Ground-state bootstrap of a circuit of six Josephson junctions on three islands

Superconducting islands 1, 2 and 3 and the ground, 0, are joined by the junctions 1–0 (two pairs at a time), 1–2 (flux phase π), 1–3 (flux phase π), 2–0, 2–3 (flux phase π) and 3–0 (area 0.5). A junction of the default area, 1, has capacitance C and Josephson energy 15, in units of e²/2C. A further capacitance C joins each of 1–2 and 2–3. H = 4nᵀc⁻¹n + V, where c is the capacitance matrix in units of C, nⱼ = −i ∂/∂φⱼ counts Cooper pairs, with no cut-off, and
  V = −15 cos φ₂ − 7.5 cos φ₃ − 15 cos 2φ₁ + 15 cos(φ₁ − φ₃) + 15 cos(φ₁ − φ₂) + 15 cos(φ₂ − φ₃).
Bound the ground energy E₀ on both sides.

Bounds are rounded outwards (lower ones down, upper ones up). Gaps and growth factors come from the printed numbers.

Here c = [4, −2, −1; −2, 5, −2; −1, −2, 3.5], so the charging energy is (54n₁² + 72n₁n₂ + 72n₁n₃ + 52n₂² + 80n₂n₃ + 64n₃²)/27. The ground state is invariant under (φ₁, φ₂, φ₃) → (−φ₁, −φ₂, −φ₃). For an angle θ, write i[H, θ] = 2κm with [θ, m] = i, and V′ = i[m, V]. The stationarity of m sin tθ is the recursion 2κt⟨m cos tθ m⟩ = ⟨V′ sin tθ⟩ − ½κt³⟨cos tθ⟩. For instance, at t = 1:
  θ = 2φ₁: κ = 8, m = (3n₁ + 2n₂ + 2n₃)/6, V′ = 5 sin φ₂ + 2.5 sin φ₃ + 15 sin 2φ₁ − 2.5 sin(φ₁ − φ₃) − 2.5 sin(φ₁ − φ₂)
    ⟨m cos θ m⟩ = (30 − 16⟨cos 2φ₁⟩ − 5⟨cos(φ₁ + φ₂)⟩ − 5⟨cos(φ₁ + φ₃)⟩ − 10⟨cos(2φ₁ + φ₂)⟩ − 5⟨cos(2φ₁ + φ₃)⟩ + 5⟨cos(2φ₁ − φ₃)⟩ + 10⟨cos(2φ₁ − φ₂)⟩ − 30⟨cos 4φ₁⟩ + 5⟨cos(3φ₁ − φ₃)⟩ + 5⟨cos(3φ₁ − φ₂)⟩)/64
  θ = φ₁ − φ₃: κ = 46/27, m = (9n₁ − 2n₂ − 14n₃)/23, V′ = (−30 sin φ₂ − 105 sin φ₃ + 270 sin 2φ₁ − 345 sin(φ₁ − φ₃) − 165 sin(φ₁ − φ₂) − 180 sin(φ₂ − φ₃))/23
    ⟨m cos θ m⟩ = (−9315 + 2835⟨cos φ₁⟩ + 7290⟨cos(φ₁ + φ₃)⟩ − 1058⟨cos(φ₁ − φ₃)⟩ − 4860⟨cos(φ₁ − φ₂)⟩ − 4455⟨cos(φ₂ − φ₃)⟩ + 810⟨cos(φ₁ + φ₂ − φ₃)⟩ − 2835⟨cos(φ₁ − 2φ₃)⟩ − 810⟨cos(φ₁ − φ₂ − φ₃)⟩ − 7290⟨cos(3φ₁ − φ₃)⟩ + 9315⟨cos(2φ₁ − 2φ₃)⟩ + 4455⟨cos(2φ₁ − φ₂ − φ₃)⟩ + 4860⟨cos(φ₁ + φ₂ − 2φ₃)⟩)/4232

For a real periodic F, H is the local energy ε = (H exp F)/exp F plus a positive form in the operators ∂ⱼ − ∂ⱼF. Take
  F = 1.3 cos φ₂ + 0.7 cos φ₃ + 0.7 cos 2φ₁ − 1.6 cos(φ₁ − φ₃) − 1.9 cos(φ₁ − φ₂) − 1.3 cos(φ₂ − φ₃)
  ∂₁F = −1.4 sin 2φ₁ + 1.6 sin(φ₁ − φ₃) + 1.9 sin(φ₁ − φ₂)
  ∂₂F = −1.3 sin φ₂ − 1.9 sin(φ₁ − φ₂) + 1.3 sin(φ₂ − φ₃)
  ∂₃F = −0.7 sin φ₃ − 1.6 sin(φ₁ − φ₃) − 1.3 sin(φ₂ − φ₃)
  ε = (−26321 + 7088 cos φ₁ − 31556 cos φ₂ − 13742 cos φ₃ − 25380 cos 2φ₁ + 4788 cos(φ₁ + φ₂) + 4032 cos(φ₁ + φ₃) + 30176 cos(φ₁ − φ₃) + 29048 cos(φ₁ − φ₂) + 4394 cos 2φ₂ + 3640 cos(φ₂ + φ₃) + 25492 cos(φ₂ − φ₃) + 1568 cos 2φ₃ + 6552 cos(2φ₁ + φ₂) + 3528 cos(2φ₁ + φ₃) − 3528 cos(2φ₁ − φ₃) − 6552 cos(2φ₁ − φ₂) + 832 cos(φ₁ + φ₂ − φ₃) − 3136 cos(φ₁ − 2φ₃) + 532 cos(φ₁ − φ₂ + φ₃) − 1364 cos(φ₁ − φ₂ − φ₃) − 3952 cos(φ₁ − 2φ₂) − 2028 cos(2φ₂ − φ₃) − 2184 cos(φ₂ − 2φ₃) + 5292 cos 4φ₁ − 4032 cos(3φ₁ − φ₃) − 4788 cos(3φ₁ − φ₂) + 5888 cos(2φ₁ − 2φ₃) + 6688 cos(2φ₁ − φ₂ − φ₃) + 6137 cos(2φ₁ − 2φ₂) + 4992 cos(φ₁ + φ₂ − 2φ₃) + 2964 cos(φ₁ − 2φ₂ + φ₃) + 3042 cos(2φ₂ − 2φ₃))/2700
A sum of squares proves ε ≥ −41.3, so E₀ ≥ −41.3.

At level L, an operator O combines products of up to L of V's exponentials, and of up to L − 1 with one nⱼ. Every state has ⟨O†O⟩ ≥ 0, and the ground state is stationary and has ⟨O†[H, O]⟩ ≥ 0 too. The least and greatest ⟨H⟩ that they allow bound E₀, by exactly checked semidefinite duals. The gap is from the lower bound to the best trial energy, relative to the zero-point energy, E₀ − min V ≈ 13.4.

L | operators | lower, from ⟨O†O⟩ alone | lower | upper | gap | seconds
1 | 16 | −41.6 | −41.0 | none | 0.093 | 0.2
2 | 108 | −39.773 | −39.7599 | −24.0 | 3.5×10⁻⁴ | 73

Trial states give E₀ ≤ −36.8 (a product state) and E₀ ≤ −39.7552 (all |nⱼ| ≤ 13). With constraints left out at level 2:

restriction | lower | distance from the best trial energy grows by
no exponential multiplies an nⱼ | −39.816 | ×13
no new operator uses 2φ₁ | −39.7616 | ×1.4
no new operator uses φ₂ | −39.7612 | ×1.3

The constraints bound other means too. The last two columns are uncertified.

mean of | certified at level 2, with ⟨H⟩ ≤ the trial energy | an optimum of ⟨O†O⟩ ≥ 0 at level 1 | product state
cos 2φ₁ | [0.76432, 0.76496] | 0.77 | 0.79
cos(φ₁ − φ₂) | [−0.8584, −0.8560] | −0.79 | −0.81

The harmonic approximation min V + ½Σω, with min V ≈ −53.160 and ω ≈ 3.27, 8.93, 16.92, gives −38.6, which is provably too high.